Sum-rule bounds on the π polarizability of [NH₂CHCHCHNH₂]⁺

C₃H₇N₂⁺ is the planar all-trans zigzag NH₂–CH–CH–CH–NH₂, numbered 1 to 5 in that order. Its chain bonds lie in the yz plane at ±30° to +y, with the even atoms towards +z, and all its angles are 120°. Its bonds, and their symmetric copies, are N1–C2 = 1.33, C2–C3 = 1.40, N–H = 1.01 and C–H = 1.09 Å. Ĥ is the Coulomb Hamiltonian of 6 π electrons (32 more are frozen) in 5 orbitals: π₁² π₂² π₃² of Hartree–Fock (RHF) in cc-pVDZ, and the 2 virtual π combinations closest to the STO-3G space. Its rounded integrals define a finite-basis problem, not the continuum one. Energies are in Eh, with totals counted from E(RHF) = −226.386 Eh. The Fock levels are π₁ −0.722 (24% each on N1 and N5), π₂ −0.682 (38% each on N1 and N5), π₃ −0.506 (48% on C3), π₄ −0.019 (38% each on C2 and C4) and π₅ 0.172 (37% on C3). Percentages are uncertified weights of orbitals on atoms and, below, of vectors in excitations i → a of the RHF determinant (only the largest are listed).

ψ is the lowest of 28 ¹A₁ states (in C₂v). An excited state n, at ω above it, has strength s = |⟨n|Y|ψ⟩|², where Y sums the electrons' coordinates. Bound α_yy = 2Σs/ω, and likewise α_zz, in atomic units, from the sums m_k = Σsωᵏ, which are expectation values in ψ, and a sharp floor under ω. Bounds are rounded outwards. Widths are taken from the printed bounds; other table entries, intermediate steps and diagnostics use unrounded values.

Y takes ψ into 22 excited ¹B₂ states, as 86% π₃ → π₄. The lowest (87% π₃ → π₄) has ω ≥ Δ = 0.241. Both ψ and Δ come from an untimed diagonalization, and are then verified. The sums are m₀ = 7.85326, m₁ = 1.98585, m₂ = 0.541723 and m₃ = 0.179942. Putting every ω at Δ gives Unsöld's α_yy ≤ 2m₀/Δ = 15.707/0.241 ≈ 65.2. The mean is a₁ = m₁/m₀ = 0.25287, so by convexity α_yy ≥ 15.707/0.25287 ≈ 62.1. With the variance b₁² = m₂/m₀ − a₁² ≈ 0.005038, the worst case is a 2×2 matrix with elements a₁, b₁ and a* that has one level at Δ. That needs a* = 0.241 + 0.005038/(0.25287 − 0.241) ≈ 0.6654, so α_yy ≤ 15.707/(0.25287 − 0.005038/0.6654) ≈ 64.1. From m₃ the true element is a₂ ≈ 0.8329, and 15.707/(0.25287 − 0.005038/0.8329) ≈ 63.63 is a lower bound again. In general the sums through m_2k fix k Lanczos steps, and α_yy = 2m₀/(a₁ − b₁²/(a₂ − b₂²/…)). As the derivatives of 1/ω alternate in sign, this is too low when cut off after a_k (Gauss), and too high when closed by the a* that puts a pole at Δ (Radau):
k | a_k | b_k | a* | α_yy ≥ | ≤ | width/middle
1 | 0.2529 | 0.07098 | 0.6654 | 62.1 | 64.1 | 3.2%
2 | 0.8329 | 0.2853 | 0.7268 | 63.63 | 63.88 | 0.39%
3 | 0.8844 | 0.3403 | 0.9756 | 63.829 | 63.865 | 0.056%
4 | 1.117 | 0.2946 | 0.8556 | 63.8590 | 63.8626 | 0.0056%

The 4 steps take 0.2 ms. At k = 2, Gauss puts the rounded strengths 7.741 at 0.244 and 0.113 at 0.841, and Radau 7.569 at 0.241, 0.250 at 0.498 and 0.035 at 1.074. The uncertified spectrum's main lines are 7.55 at 0.241 (87% π₃ → π₄), 0.139 at 0.419 (69% π₁ → π₄) and 0.107 at 0.520 (61% π₂ → π₅). Radau's pole at Δ gives 98% of its bound, and the real level 98% of α_yy. The upper side has 6.8% of the unrounded slack. The oscillator strengths sum to 2m₁ = 3.97, against 6 active electrons.

Z takes ψ into 27 excited ¹A₁ states, as 46% π₁ → π₅, 36% π₂ → π₄ and 14% π₃ → π₅. The lowest (37% π₃ → π₅) has ω ≥ Δ = 0.381. Here m₀ = 1.277, so α_zz ≤ 2.555/0.381 ≈ 6.71, and then:
k | a_k | b_k | a* | α_zz ≥ | ≤ | width/middle
1 | 0.5169 | 0.1270 | 0.4997 | 4.94 | 5.28 | 6.7%
2 | 0.7504 | 0.2987 | 0.7369 | 5.156 | 5.201 | 0.87%
3 | 0.8773 | 0.2986 | 1.016 | 5.1922 | 5.1969 | 0.090%

By each table's last row, the difference α_yy − α_zz lies in [58.6621, 58.6704], and its sign is settled at k = 1. At a frequency ν < 0.241, 2/ω becomes 1/(ω − ν) + 1/(ω + ν). At k = 4, the ν² coefficient of α_yy lies in [1083.66, 1084.28], and α_yy(ν) in:
ν | k = 1 | k = 2 | k = 4
0.072 | [67.5, 70.3] | [69.66, 70.06] | [70.0246, 70.0323]
0.14 | [89.5, 96.4] | [94.6, 96.0] | [95.853, 95.896]
0.22 | [255, 382] | [335, 379] | [374.7, 377.5]

Changing N1–C2 from 1.33 Å, with new orbitals:
N1–C2 | Δ | m₀ | a₁ | b₁ | α_yy at k = 1 | at k = 4
1.20 Å | 0.276 | 6.869 | 0.3009 | 0.0914 | [45.6, 47.9] | [47.6687, 47.6719]
1.50 Å | 0.206 | 8.698 | 0.2125 | 0.0605 | [81.8, 83.8] | [83.5470, 83.5519]
1.60 Å | 0.192 | 8.838 | 0.1984 | 0.0603 | [89.0, 91.3] | [91.103, 91.115]

So α_yy rises at each step from 1.20 Å to 1.60 Å.